Weighted cluster bounds for the Hubbard model on the chain of edge-sharing hexagons at n = 1

Spin-½ electrons move on an infinite one-dimensional lattice with sites A, B, C and D in each cell. Each cell's bonds, with the far end's cell offset in brackets, are of two types:
  α (legs): A–B, C–D, B–A(1), D–C(1)
  β (rungs): A–C
Coordination numbers are 3 for A and C, and 2 for B and D.

  H = −Σ_bonds t T_ij + Σ_sites (U/2) q_i²,

with T_ij = Σ_σ (c†_iσ c_jσ + h.c.) and q_i = n_i − 1. Here t = 1 and U = 2. There is n = 1 electron per site, and e is the ground-state energy per site. How well do clusters of 2 to 8 sites, and stars, bound e from below?

Bounds are rounded outwards (lower ones down, upper ones up), and levels are rounded down unless marked “about”. Unless stated otherwise, gaps and percentages come from the printed numbers.

Single bonds. Sharing each site's terms equally among its bonds writes H as a sum of two-site operators h.
  α, 4 per cell (1 = A, 2 = B): h = −T_12 + (1/3) q_1² + 0.5 q_2². Its covalent and even ionic singlets form [[0, −2], [−2, 5/6]]. With N = 0 to 4 electrons the lowest levels are 5/6, 5/12 − (1/12)√145 ≥ −0.5868, 5/12 − (1/12)√601 ≥ −1.6263, 5/12 − (1/12)√145 ≥ −0.5868 and 5/6.
  β, 1 per cell (1 = A, 2 = C): h = −T_12 + (1/3)(q_1² + q_2²). Its covalent and even ionic singlets form [[0, −2], [−2, 2/3]]. The levels are 2/3, −2/3, 1/3 − (1/3)√37 ≥ −1.6943, −2/3 and 2/3.
The minima add, so e ≥ [4 × (−1.6263) − 1.6943]/4 ≥ −2.0499.

Stars. Give each site its own terms and half of each of its bonds. Its neighbours then enter through a single orbital 2, with hopping ½√(Σt²).
  A and C: Σt² = 3 × 1², so h = −√0.75 T_12 + q_1², with lowest levels 1, −0.5, 0.5 − 0.5√13 ≥ −1.3028, −0.5 and 1 for N = 0 to 4.
  B and D: Σt² = 2 × 1², so h = −√0.5 T_12 + q_1², with lowest levels 1, 0.5 − 0.5√3 ≥ −0.3661, −1, 0.5 − 0.5√3 ≥ −0.3661 and 1 for N = 0 to 4.
So e ≥ [2 × (−1.3028) + 2 × (−1.0000)]/4 = −1.1514.

Upper bounds come from trial states. Uncorrelated sites, filled at random so as to minimize just the on-site terms, have energy 0. A Hartree–Fock state (local spins up to 0.20, hardly any net spin) gives e ≤ −0.9157. Matrix-product states of bond dimension 16, 40 and 100 give e ≤ −0.9375, −0.9637 and −0.9689. A gap is the distance from a lower bound to −0.9689, relative to the energy 0.9689 gained over the uncorrelated sites.

Anderson's clusters. Averaging a ground state over the lattice's symmetries keeps its energy and gives equivalent terms equal means. The equivalent sites are A ~ C and B ~ D. So if a cluster operator h has the same total coefficient, for each type of term, as one cell of H, then 4e = ⟨h⟩, which is at least the lowest level λ of h over all sectors of particle number and Sᶻ. Particle–hole symmetry makes a chemical potential unnecessary. A cluster's means refer to the lowest state of h, or to a mixture if there are several. The table gives the lower bound on e when each total is shared equally, and when the shares are optimized. Sites are named by position, so B1 is site B of cell 1.
row | sites | shape | bonds | largest sector | equal weights | optimized | gap | seconds
(a) | A0 B0 C0 | path | 1α 1β | 9 | −1.7094 | −1.6196 | 67% | <0.1
(b) | A0 B0 C0 D0 | path | 2α 1β | 36 | −1.6193 | −1.6193 | 67% | <0.1
(c) | B0 A1 B1 C1 | star | 2α 1β | 36 | −1.2053 | −1.1207 | 16% | <0.1
(d) | A0 B0 C0 D0 A1 | path | 3α 1β | 100 | −1.3196 | −1.2471 | 29% | 0.2
(e) | A0 B0 A1 B1 C1 | tree | 3α 1β | 100 | −1.2500 | −1.0887 | 12% | 0.2
(f) | A0 B0 C0 D0 A1 C1 | 6-ring | 4α 2β | 400 | −1.2409 | −1.2409 | 28% | 0.1
(g) | A0 B0 A1 B1 C1 A2 | tree | 4α 1β | 400 | −1.2910 | −1.0760 | 11% | 0.4
(h) | A0 B0 C0 D0 A1 B1 C1 | 6-ring, one dangling site | 5α 2β | 1225 | −1.1678 | −1.0826 | 12% | 2
(i) | A0 B0 D0 A1 B1 C1 D1 | tree | 5α 1β | 1225 | −1.1659 | −1.0749 | 11% | 2
(j) | A0 B0 C0 D0 A1 B1 C1 D1 | 6-ring, two dangling sites | 6α 2β | 4900 | −1.1568 | −1.0692 | 10% | 8
With equal weights (d), (e), (f) and (g) each lose to some smaller cluster. Optimized, (c) with 4 sites beats every equal-weight row. At equal size, optimized (g) beats (f) and (i) beats (h) despite having fewer bonds.

Number the sites as listed, from 1. Row (a) has bonds α 12, β 13. Its optimized weights round to
  h = −4 T_12 − T_13 + 2.01 q_1² − 0.01 q_3² + 2 q_2².
With 0, 1, 2, … electrons the lowest levels are about 4.00, −2.09, −6.480, −6.477, −6.480, −2.09, 4.00. The proved minimum gives e ≥ −6.4800/4 = −1.6200. A separate certificate, not shown, has less rounded coefficients, and its own minimum over all particle numbers gives −1.6196.

Row (e) has bonds α 12 23 34, β 35. Its optimized weights round to
  h = −0.32 T_12 − 1.99 T_23 − 1.69 T_34 − T_35 − 0.08 q_1² + 2.14 q_3² − 0.06 q_5² + 1.64 q_2² + 0.36 q_4².
The levels are about 4.00, −0.47, −3.68, −4.23, −4.355, −4.355, −4.355, −4.23, −3.68, −0.47, 4.00. The proved minimum gives e ≥ −4.3552/4 = −1.0888. A separate certificate with less rounded coefficients gives −1.0887.

Row (g) has bonds α 12 23 34 46, β 35. Its optimized weights round to
  h = −0.39(T_12 + T_46)/2 − 3.61(T_23 + T_34)/2 − T_35 − 0.2(q_1² + q_6²)/2 + 2.05 q_3² + 0.15 q_5² + 2(q_2² + q_4²)/2.
The levels are about 4.00, −0.28, −3.41, −4.06, −4.25, −4.295, −4.304, −4.295, −4.25, −4.06, −3.41, −0.28, 4.00. The proved minimum gives e ≥ −4.3040/4 = −1.0760.

Row (i) has bonds α 12 24 36 45 67, β 46. In its certificate, h is the sum over rows of the coefficient times the average of the operators.
operators | equal share | mean at equal shares (uncertified) | optimized coefficient, rounded
T_ij on α bonds, total −4:
  T_12 | 1/5 | 1.72 | −0.29
  T_24 | 1/5 | 0.78 | −1.71
  T_36, T_67 | 2/5 | 1.22 | −0.58
  T_45 | 1/5 | 1.55 | −1.42
q_i² on A and C, total 2:
  q_1² | 1/3 | 0.33 | −0.21
  q_4² | 1/3 | 0.40 | 1.71
  q_6² | 1/3 | 0.41 | 0.5
q_i² on B and D, total 2:
  q_2² | 1/4 | 0.37 | 1.31
  q_3², q_7² | 1/2 | 0.26 | 0.02
  q_5² | 1/4 | 0.34 | 0.67
The terms that leave no choice add −T_46.
The levels are about 4.00, 0.17, −2.69, −3.41, −3.96, −4.296, −4.302, −4.299, −4.302, −4.296, −3.96, −3.41, −2.69, 0.17, 4.00. The proved minimum gives e ≥ −4.3018/4 ≥ −1.0755. A separate certificate with less rounded coefficients gives −1.0749. Equal weights let ⟨T_12⟩ exceed ⟨T_24⟩ by 0.94, and the optimum brings both to about 1.26.

Reweighting (i) gains 0.0910, or 46% of its gap at equal weights. By the unrounded bounds of separate runs, reweighting only T_ij gives 45% of that gain and only q_i² gives 27%.

The gap 0.1060 of (i) splits among the terms of H by the difference of their uncertified means:
term | coefficient per site | mean in the bound | in the best trial state | part of the gap
T_ij on α bonds | −1 | 1.258 | 1.112 | 0.146
T_ij on β bonds | −0.25 | 0.712 | 0.892 | −0.045
q_i² on A and C | 0.5 | 0.389 | 0.392 | 0.002
q_i² on B and D | 0.5 | 0.334 | 0.340 | 0.003

Result: −1.0692 ≤ e ≤ −0.9689, a gap of 10%. The lower bound comes from row (j), by a separate certificate that is not shown. The best mean-field energy found, −0.9157, is too high by 0.0532 to 0.1535.